Limits on short-range order in an alloy on the trillium lattice

The infinite trillium lattice has sites (2,1,−1), (0,0,0), (−1,2,1), (1,−1,2), repeated with periods (4,0,0), (0,4,0) and (0,0,4), with metric R² = x² + y² + z². A fraction θ of the sites hold solute atoms (n = 1), and the rest host atoms (n = 0). Each symmetry class of pairs has a mean P = ⟨nᵢnⱼ⟩ and a Warren–Cowley parameter α = (P − θ²)/(θ − θ²).

class | R² | example | pairs per site
1 | 6 | (2,1,−1) to (0,0,0) | 3
2 | 14 | (0,0,0) to (3,2,1) | 6
4 | 22 | (0,0,0) to (−3,3,2) | 3

Bound α₄ from both sides, over all arrangements with (θ, α₁, α₂) = (1/4, 0, 0.3), (1/2, 0.35, 0.1), (1/4, −0.3, 0.1), (1/2, −0.3, −0.2) or (1/4, −0.3, −0.2).

An inequality that holds in every state of a small cluster can be averaged over all the cluster's symmetry images. That makes it a linear constraint on the moments (θ, P₁, P₂, P₄) in any configuration, periodic or not. Below, a, b, c, … are the values on a cluster's sites, in order, and brackets give the classes of their pairs. Coexisting domains of periodic structures attain any weighted mean of their moments.

For (1/4, 0, 0.3), P = (1 + 3α)/16.
Trivially P₁ ≥ 0, so α₁ ≥ −1/3. Let I be solute atoms only at (3,−2,−3), (1,3,−2), (0,0,0), (3,6,1), (2,−3,3), (0,4,4), (1,7,6), (2,1,7), with periods (4,0,0), (0,12,0), (0,0,12) (36-site cell, space group P4₃2₁2), with moments (2/9, 0, 1/27, 4/27). Let II be solute atoms only where z ≡ 0 mod 3 (12-site cell, space group P4₁2₁2), with moments (1/3, 0, 1/9, 2/9). The mixture (3/4) I + (1/4) II attains it.
On the pair a (2,1,−1), b (0,0,0) [in class 1], L₁ = ⟨b(1−a)⟩ = θ − P₁ ≥ 0.
P₁ = θ − L₁ ≤ 1/4, so α₁ ≤ 1. Let III be the pure host, with moments (0, 0, 0, 0). Let IV be the pure solute, with moments (1, 1, 1, 1). The mixture (3/4) III + (1/4) IV attains it.

Now fix α₁ = 0, so that P₁ = 1/16.
Trivially P₂ ≥ 0, so α₂ ≥ −1/3. Let V be solute atoms only where x ≡ 3 mod 4 (4-site cell, space group R32), with moments (1/4, 0, 0, 0). Let VI be solute atoms only where y + z ≡ 0 mod 8 (8-site cell, space group P222₁), with moments (1/4, 1/12, 0, 1/12). The mixture (1/4) V + (3/4) VI attains it.
On the tetrahedron a (0,0,0), b (3,2,1), c (1,3,2), d (2,1,3) [bc, bd, cd in class 1; ab, ac, ad in 2], the integer N = b+c+d−a has ⟨N⟩ = 2θ and ⟨N²⟩ = 4θ + 6P₁ − 6P₂, so N(N−1) ≥ 0 gives L₂ = θ + 3P₁ − 3P₂ ≥ 0.
P₂ = (θ + 3P₁ − L₂)/3 ≤ 7/48, so α₂ ≤ 4/9. Let VII be solute atoms only where 2x + y + z ≡ 0, 5, 7 mod 8 (8-site cell, space group P4₃), with moments (1/2, 1/6, 1/3, 1/6). The mixture (7/16) III + (3/16) II + (3/8) VII attains it.

Now fix α₂ = 0.3, so that P₁ = 1/16 and P₂ = 19/160.
Trivially P₄ ≥ 0, so α₄ ≥ −1/3. Let VIII be solute atoms only at (2,1,−5), (0,0,−4), (2,5,−1), (0,0,0), (0,4,0), (3,−2,1), (3,6,1), (1,−1,2), (1,3,6), with periods (4,0,0), (0,8,−8), (0,4,12) (32-site cell, space group C2), with moments (9/32, 1/8, 1/32, 0). Let IX be solute atoms only where x + y − z ≡ 0 mod 3 (12-site cell, space group P321), with moments (1/3, 1/12, 1/6, 0). The mixture (67/280) III + (1/40) V + (1/35) VIII + (99/140) IX attains it.
On (1,−1,−2), (0,0,0), (3,2,1) [ab in 1; bc in 2; ac in 4], (a+b−c)(a+b−c−1) ≥ 0 gives L₃ = θ + P₁ − P₂ − P₄ ≥ 0.
P₄ = θ + P₁ − P₂ − L₃ ≤ 31/160, so α₄ ≤ 7/10. Let X be solute atoms only where y − z ≡ 0, 1, 5, 6, 10, 12 mod 16 (16-site cell, space group P2₁2₁2), with moments (1/2, 1/6, 1/4, 5/12). The mixture (33/80) III + (27/80) II + (9/40) X + (1/40) IV attains it. These bounds on α₄ span 78% of a lone pair's range, −1/3 to 1.

For (1/2, 0.35, 0.1), P = (1 + α)/4, so P₁ = 27/80 and P₂ = 11/40.
On (2,1,−1), (0,0,0), (−1,−2,1) [ab, bc in 1; ac in 4], (a−b+c)(a−b+c−1) ≥ 0 gives L₄ = θ − 2P₁ + P₄ ≥ 0.
P₄ = 2P₁ + L₄ − θ ≥ 7/40, so α₄ ≥ −3/10. Let XI be solute atoms only where z ≡ 0, 1, 2 mod 6 (12-site cell, space group C222₁), with moments (1/2, 5/18, 1/6, 1/18). Let XII be solute atoms only where 4y + z ≡ 0, 1, 3, 6, 7, 9, 14, 16, 17, 20, 22, 23 mod 24 (24-site cell, space group P2₁), with moments (1/2, 1/3, 5/18, 1/6). The mixture (1/20) III + (9/40) XI + (27/40) XII + (1/20) IV attains it.
On a (3,2,−3), b (1,−1,−2), c (1,3,−2), d (0,0,0), e (4,0,0), f (0,4,0), g (3,2,1), add these lines, whose means follow the arrows:
  5a + c + d + g → 8θ
  −(bd + eg) − 2ac → −4P₁
  2(ab + ae) + be + cd + cg + dg → 8P₂
  −(bg + ce) − 4af − 6ad → −12P₄
  4df − (bc + de) − 2ag → 0, in a further class 3, with R² = 16
Over 2⁷ states the least sum is 0, so L₅ = 2θ − P₁ + 2P₂ − 3P₄ ≥ 0.
P₄ = (2θ − P₁ + 2P₂ − L₅)/3 ≤ 97/240, so α₄ ≤ 37/60. Let XIII be solute atoms only at (6,1,−5), (−2,1,−1), (6,1,−1), (−2,5,−1), (0,−4,0), (4,−4,0), (0,0,0), (4,0,0), (0,8,0), (3,−2,1), (7,−2,1), (−5,2,1), (7,2,1), (−5,6,1), (1,−1,2), (−3,3,2), (1,3,2), (1,7,2), (2,−3,3), (−2,5,3), (0,−4,4), (0,0,4), (−1,2,5), (−3,3,6), (1,3,6), with periods (4,4,4), (−4,12,−4), (−4,−4,12) (64-site cell, space group R32), with moments (25/64, 9/64, 9/64, 19/64). Let XIV be solute atoms only where y + z ≡ 0, 3, 5 mod 8 (8-site cell, space group P222₁), with moments (1/2, 1/3, 1/6, 1/3). The mixture (11/160) III + (2/5) XIII + (3/8) XIV + (5/32) IV only reaches 3/5. These bounds on α₄ span 46% of a lone pair's range, −1 to 1.

For (1/4, −0.3, 0.1), P = (1 + 3α)/16, so P₁ = 1/160 and P₂ = 13/160.
Trivially P₄ ≥ 0, so α₄ ≥ −1/3. Let XV be solute atoms only where y + z ≡ 1, 3 mod 8 (8-site cell, space group P2₁2₁2), with moments (1/4, 0, 1/12, 0). The mixture (1/112) III + (15/16) XV + (3/70) VIII + (3/280) IX attains it.
On a (3,2,−3), b (1,−1,−2), c (0,0,0), d (4,0,0), e (0,4,0), f (1,3,2), add:
  a + d → 2θ
  bc + ef → 2P₁
  ad + cf − (ab + bd) → 0, in class 2
  −(ac + ae + df) → −3P₄
  ce − cd → 0, in class 3
  be − af → 0, in a further class 5, with R² = 30
  bf − de → 0, in a further class 6, with R² = 32
Over 2⁶ states the least sum is 0, so L₆ = 2θ + 2P₁ − 3P₄ ≥ 0.
P₄ = (2θ + 2P₁ − L₆)/3 ≤ 41/240, so α₄ ≤ 26/45. The mixture (71/320) III + (9/64) I + (3/5) II + (3/80) X only reaches 103/180. These bounds on α₄ span 68% of a lone pair's range, −1/3 to 1.

For (1/2, −0.3, −0.2), P = (1 + α)/4, so P₁ = 7/40 and P₂ = 1/5.
On the sites of L₄, (a+b+c−1)(a+b+c−2) ≥ 0 gives L₇ = 1 − 3θ + 2P₁ + P₄ ≥ 0.
P₄ = 3θ + L₇ − 1 − 2P₁ ≥ 3/20, so α₄ ≥ −2/5. Let XVI be solute atoms only where y ≡ 1 mod 2 (4-site cell, space group C222₁), with moments (1/2, 1/6, 1/6, 1/6). The mixture (29/40) XVI + (1/5) VII + (3/40) XI only reaches −11/30.
On a cluster of 11 sites, optimized weights (not listed), checked on all 2¹¹ states, give L₈ = 54 − 162θ + 77P₁ + 115P₂ − 30P₄ ≥ 0.
P₄ = (54 − 162θ + 77P₁ + 115P₂ − L₈)/30 ≤ 379/1200, so α₄ ≤ 79/300. Let XVII be solute atoms only at (0,0,−4), (1,3,−2), (0,0,0), (0,4,0), (3,−6,1), (3,6,1), (1,−1,2), (1,7,2), (2,−3,3), (2,9,3), (3,2,5), (2,1,7), with periods (4,0,0), (0,4,8), (0,12,−4) (28-site cell, space group P2₁), with moments (3/7, 5/42, 13/84, 2/7). Let XVIII be host atoms only at (1,3,−6), (2,1,−5), (6,1,−5), (3,2,−3), (3,6,−3), (1,3,−2), (−2,1,−1), (6,1,−1), (−2,5,−1), (2,5,−1), (0,−4,0), (4,−4,0), (0,0,0), (4,0,0), (0,8,0), (3,−2,1), (7,−2,1), (−5,2,1), (7,2,1), (−5,6,1), (1,−1,2), (−3,3,2), (1,3,2), (1,7,2), (2,−3,3), (−2,5,3), (0,−4,4), (0,0,4), (−1,2,5), (−3,3,6), (1,3,6), with periods (4,4,4), (−4,12,−4), (−4,−4,12) (64-site cell, space group R32), with moments (33/64, 13/64, 15/64, 3/8). The mixture (7/100) XVII + (23/50) XVI + (3/20) X + (8/25) XVIII only reaches 7/60. These bounds on α₄ span 33% of a lone pair's range, −1 to 1.

For (1/4, −0.3, −0.2), P = (1 + 3α)/16, so P₁ = 1/160 and P₂ = 1/40.
Trivially P₄ ≥ 0, so α₄ ≥ −1/3. The mixture (1/160) III + (53/80) V + (9/32) XV + (1/20) VIII attains it.
On a cluster of 14 sites, optimized weights (not listed), checked on all 2¹⁴ states, give L₉ = 26 − 104θ + 213P₁ + 255P₂ − 78P₄ ≥ 0.
P₄ = (26 − 104θ + 213P₁ + 255P₂ − L₉)/78 ≤ 411/4160, so α₄ ≤ 151/780. Let XIX be solute atoms only where y − z ≡ 0, 5, 10 mod 16 (16-site cell, space group P222₁), with moments (1/4, 1/24, 1/24, 1/6). The mixture (81/320) I + (41/80) V + (3/20) XIX + (27/320) II only reaches 1/10. These bounds on α₄ span 40% of a lone pair's range, −1/3 to 1.

The searches whose results were kept took 4 s.